The transverse-field Ising model on a sawtooth ring of 5 triangles, at Γ = 1

With Pauli matrices on 10 sites, H = C − Γ Σ Xᵢ and C = Σ J ZᵢZⱼ over 15 bonds:
J = 2 on 1–3, 1–9, 3–5, 5–7, 7–9
J = 1 on 1–2, 1–10, 2–3, 3–4, 4–5, 5–6, 6–7, 7–8, 8–9, 9–10
Bound the lowest energy E₀.

Bounds are rounded outwards (lower ones down, upper ones up), and the values g(b) are rounded down before they are summed. Errors come from the printed bounds.

C is least, −8, in 160 configurations, such as {1,4,7} down, which frustrates 2–3, 3–5, 5–6, 8–9, 9–10. So −8 − 10×1 = −18 ≤ E₀ ≤ −10, the energy with every X = 1. Give each site half of its bonds' energy, of size at most ½Σ|J|. Xᵢ anticommutes with that, so E₀ ≥ −5×√(1² + 1²) − 5×√(1² + 3²) ≥ −22.883. That ignores frustration. Sharing out only 0.2C, and bounding the rest by C's minimum, E₀ ≥ −0.8×8 − 5×√(1² + 0.2²) − 5×√(1² + 0.6²) ≥ −17.330.

No off-diagonal element is positive, so E₀ ≥ min Hψ/ψ over configurations, for any ψ > 0 (Barta). Take ψ = r^(C/2) with r = 0.76. If flipping site i raises C by 2bᵢ, then Hψ/ψ = Σ g(bᵢ) with g(b) = −b/2 − 0.76ᵇ, which is at least −3.193 at b = 6, −2.334 at 4, −1.578 at 2, −1 at 0, −0.732 at −2, −0.998 at −4, −2.19 at −6. The worst configuration at each value of C:
C | configurations | down spins of the worst | Hψ/ψ
−8 | 160 | {1,4,7} | 2g(6) + 2g(2) + 6g(0) ≥ −15.542
−4 | 240 | {1,5} | 2g(6) + g(2) + 4g(0) + 3g(−2) ≥ −14.16
0 | 242 | {1,4,8} | g(6) + 2g(2) + 4g(0) + g(−2) + 2g(−4) ≥ −13.077
4 | 250 | {1,4} | g(6) + g(2) + 3g(0) + 3g(−2) + g(−4) + g(−6) ≥ −13.155
8 | 100 | {1} | g(6) + 2g(0) + 5g(−2) + 2g(−6) ≥ −13.233
12 | 20 | {2,4} | 2g(2) + 4g(−2) + 2g(−4) + 2g(−6) ≥ −12.46
16 | 10 | {2} | g(2) + 4g(−2) + 2g(−4) + 3g(−6) ≥ −13.072
20 | 2 | {} | 5g(−2) + 5g(−6) ≥ −14.61
So Barta's bound is E₀ ≥ −15.542.

The eigenvector certifies −14.55094 ≤ E₀ ≤ −14.55093. It has mean X ≈ 0.77, and weight ≈ 0.78 on the 160 minima of C. Optimized Barta and Rayleigh bounds, with sizes counted after symmetry, and errors from that upper end relative to the 4.55093 that it gains below −10:
  log ψ ∝ C (1 parameter): −15.517 (21%) and −14.443 (2.4%)
  a weight per bond (2 parameters): −15.432 (19%) and −14.453 (2.2%)
  + ZᵢZⱼ at distance 2 (5 parameters): −14.968 (9.2%) and −14.528 (0.50%)
  + all ZᵢZⱼ (7 parameters): −14.887 (7.4%) and −14.535 (0.35%)
  + any function of each bᵢ (10 parameters): −14.686 (3.0%) and −14.5478 (0.069%)
Minimizing ⟨H⟩ subject only to ⟨O†O⟩ ≥ 0 needs no enumeration. It gives −15.439 (20%; 23 moments) with O spanned by 1 and single Paulis, −15.400 (19%; 45 moments) with bond ZZ too and −14.796 (5.4%; 257 moments, 0.3 s) with all bond strings.

The two simple lower bounds at other fields, each retuned, with wC shared out among the sites and the rest bounded by C's minimum:
Γ | w | anticommutation ≥ | r | Barta ≥ | E₀ ≤
0.25 | 0.05 | −10.34 | 0.61 | −9.72 | −9.39
3 | 0.55 | −35.97 | 0.8741 | −33.27 | −32.13
10 | 1 | −102.46 | 0.954 | −101.28 | −100.71